An off-centre donor in a parabolic dot

The confinement has ω_x = 0.5, ω_y = 0.5 and ω_z = 0.5. In effective atomic units and without spin, H = ½p² + 0.125x² + 0.125y² + 0.125(z − 3)² − 1/r. Enclose E, the lowest level with L_z = m = 2, in the 3D continuum.

Bounds, including intermediate ones, are rounded outwards (lower ones down, upper ones up), and each ε up to which W ≥ 0 is proved is rounded down. Gaps and percentages come from the printed numbers.

Expanded, H = H₀ − 1/r with H₀ = ½p² + 0.125ρ² + 0.125z² − 0.75z + 1.125, where ρ² = x² + y². Its transverse frequency is 0.5. Its spectrum in the sector starts at E₀ = 3·0.5 + 0.5·0.5 = 1.75.

Dropping the harmonic terms leaves the Coulomb level n = 3, so E ≥ −1/18. The tangent 0.125ρ² ≥ 0.927 − 1.71875/ρ² turns |m| = 2 into 0.75 and n into 1.75, so dropping the well in z, E ≥ 0.7637. Giving 0.115p² to the attraction puts its level n = 3 at −(1/18)/0.23. Then H₀ − 0.115p² starts at 1.75·√0.77 ≥ 1.5356. Together, E ≥ 1.2940. From above, the trial function r² e^(−λr) with nℓ = 3d has ⟨H⟩ = 0.5λ² − (1/3)λ + 1.125 + 1.75/λ², and λ = 1.5 gives E ≤ 2.5278.

To prove E ≥ ε, show that H − ε has no negative eigenvalue. For a share t of the kinetic energy, write H − ε = [t(p² + λ²)/2 − 1/r] + W. The bracket is diagonal in the Sturmians, which are Coulomb functions with the common exponent λ and ⟨1/r⟩ = 1. Its entries are tλn − 1, with n = radial nodes + ℓ + 1, so only the first few are negative. If W ≥ 0, then W ≥ WP(PWP)⁻¹PW for any projector P (Aronszajn), and with P on a few Sturmians that leaves a finite matrix. For one function φ, with w = ⟨s, Wφ⟩ on each Sturmian s, the determinant changes sign, so that one negative eigenvalue is lifted, if ⟨φ, Wφ⟩ + Σw²/(tλn − 1) < 0. Sturmians left out of a table have w = 0.

Take t = 0.15, λ = 1.8 and ε = 1.37. Then H₀ − 0.075p² starts at 1.75·√0.85 ≥ 1.6134. That is at least ε + tλ²/2 = 1.613, so W ≥ 0. For the single Sturmian φ with nℓ = 3d,
  Wφ = [4.59/r − 1.865 + 0.125ρ² + 0.125z² − 0.75z]φ.
The table has each operator's element between s and φ at λ = 1. By scaling, w is their sum with the weights −1.865/1.8 ≈ −1.0361, 0.125/1.8³ ≈ 0.021433, 0.125/1.8³ ≈ 0.021433 and −0.75/1.8² ≈ −0.23148, plus 4.59 for s = φ.
s (nℓ) | overlap | ρ² | z² | z | w | tλn − 1 | w²/(tλn − 1)
3d | 3 | 36 | 6 | 0 | 2.382 | −0.19 | −29.86
4d | −√6/2 | −18√6 | −3√6 | 0 | 0.1665 | 0.08 | 0.3465
4f | 0 | 0 | 0 | 2√6 | −1.134 | 0.08 | 16.07
5d | 0 | 36√21/7 | 6√21/7 | 0 | 0.5893 | 0.35 | 0.9922
5f | 0 | 0 | 0 | −√3 | 0.4009 | 0.35 | 0.4592
5g | 0 | −30√7/7 | 30√7/7 | 0 | 0 | 0.35 | 0
6d | 0 | −9√14/7 | −3√14/14 | 0 | −0.1203 | 0.62 | 0.023
6g | 0 | 3√70/7 | −3√70/7 | 0 | 0 | 0.62 | 0
The last column and ⟨φ, Wφ⟩ = 2.382 add up to −9.6 < 0. That lifts the bracket's only negative entry, so E ≥ 1.37.

Now P takes all Sturmians with n ≤ N. The upper bound is Rayleigh–Ritz's in the same shells, with its own λ, and both are checked in interval arithmetic.
N | functions | λ | t | lower | upper | gap/binding | seconds, given λ
3 | 1 | 1.7 | 0.16 | 1.37 | 2.6 | 4.4 | 0.01
4 | 3 | 1.7 | 0.138 | 1.425 | 1.99 | 2.0 | 0.01
5 | 6 | 1.9 | 0.112 | 1.446 | 1.72 | 0.98 | 0.02
7 | 15 | 1.9 | 0.1052 | 1.4655 | 1.519 | 0.19 | 0.02
9 | 28 | 1.9 | 0.104 | 1.46858 | 1.4768 | 0.029 | 0.03
12 | 55 | 2.5 | 0.06988 | 1.469356 | 1.46961 | 9.1e-4 | 0.04
16 | 105 | 3 | 0.05209 | 1.4693811 | 1.4693913 | 3.6e-5 | 0.1
22 | 210 | 3 | 0.052 | 1.469389726 | 1.469389747 | 7.5e-8 | 0.08
The binding energy obeys 0.280610253 ≤ E₀ − E ≤ 0.280610274, and relative gaps use its lower end. The earlier lower bounds fall short of the best upper one by 543% (free atom), 251% (tangent), 63% (shared kinetic energy) and 35% (one-function projection). For a host like InP (mass 0.08, permittivity 12.5) the energy unit is 13.9 meV, so this level lies about 3.90 meV below E₀.

Keeping only the lowest angular momenta, at N = 16 and the same λ, with t searched afresh:
max ℓ | its weight in ψ at N = 22 (uncertified) | lower | upper
2 | 0.1875 | 1.29 | 2.44
3 | 0.3371 | 1.383 | 1.92
4 | 0.2719 | 1.437 | 1.67
5 | 0.1367 | 1.4612 | 1.549
6 | 0.0492 | 1.4677 | 1.497

At N = 16 and λ = 3, a small t leaves more Sturmians with tλn < 1, and a large t makes W ≥ 0 fail sooner:
t | 1/(tλ) | W ≥ 0 is proved up to ε = | lower
0.005 | 66.7 | 1.7231 | none found
0.01 | 33.3 | 1.6962 | none found
0.03 | 11.1 | 1.5885 | 1.46928
0.05209 | 6.40 | 1.4694 | 1.4693811
0.1 | 3.33 | 1.2101 | 1.210

The best Ritz function's moments (uncertified), with the first trial's in brackets, are ⟨1/r⟩ ≈ 0.291 (0.500), ⟨ρ²⟩ ≈ 5.74 (5.33), ⟨z²⟩ ≈ 8.58 (0.889) and ⟨z⟩ ≈ 2.75 (0).

Other levels, bounded the same way:
sector | level | lower | upper | level − E ≥ | ≤
m = 0 | 1 | 0.36145 | 0.36146 | −1.10794 | −1.10792
m = 1 | 1 | 0.93695 | 0.93698 | −0.53244 | −0.53240

Varying a factor on the confining frequencies:
factor | E₀ | binding at least | at most
0.3 | 0.525 | 0.21464 | 0.21465
0.7 | 1.225 | 0.26449 | 0.26451
1 | 1.75 | 0.28061 | 0.28062
1.4 | 2.45 | 0.29283 | 0.29286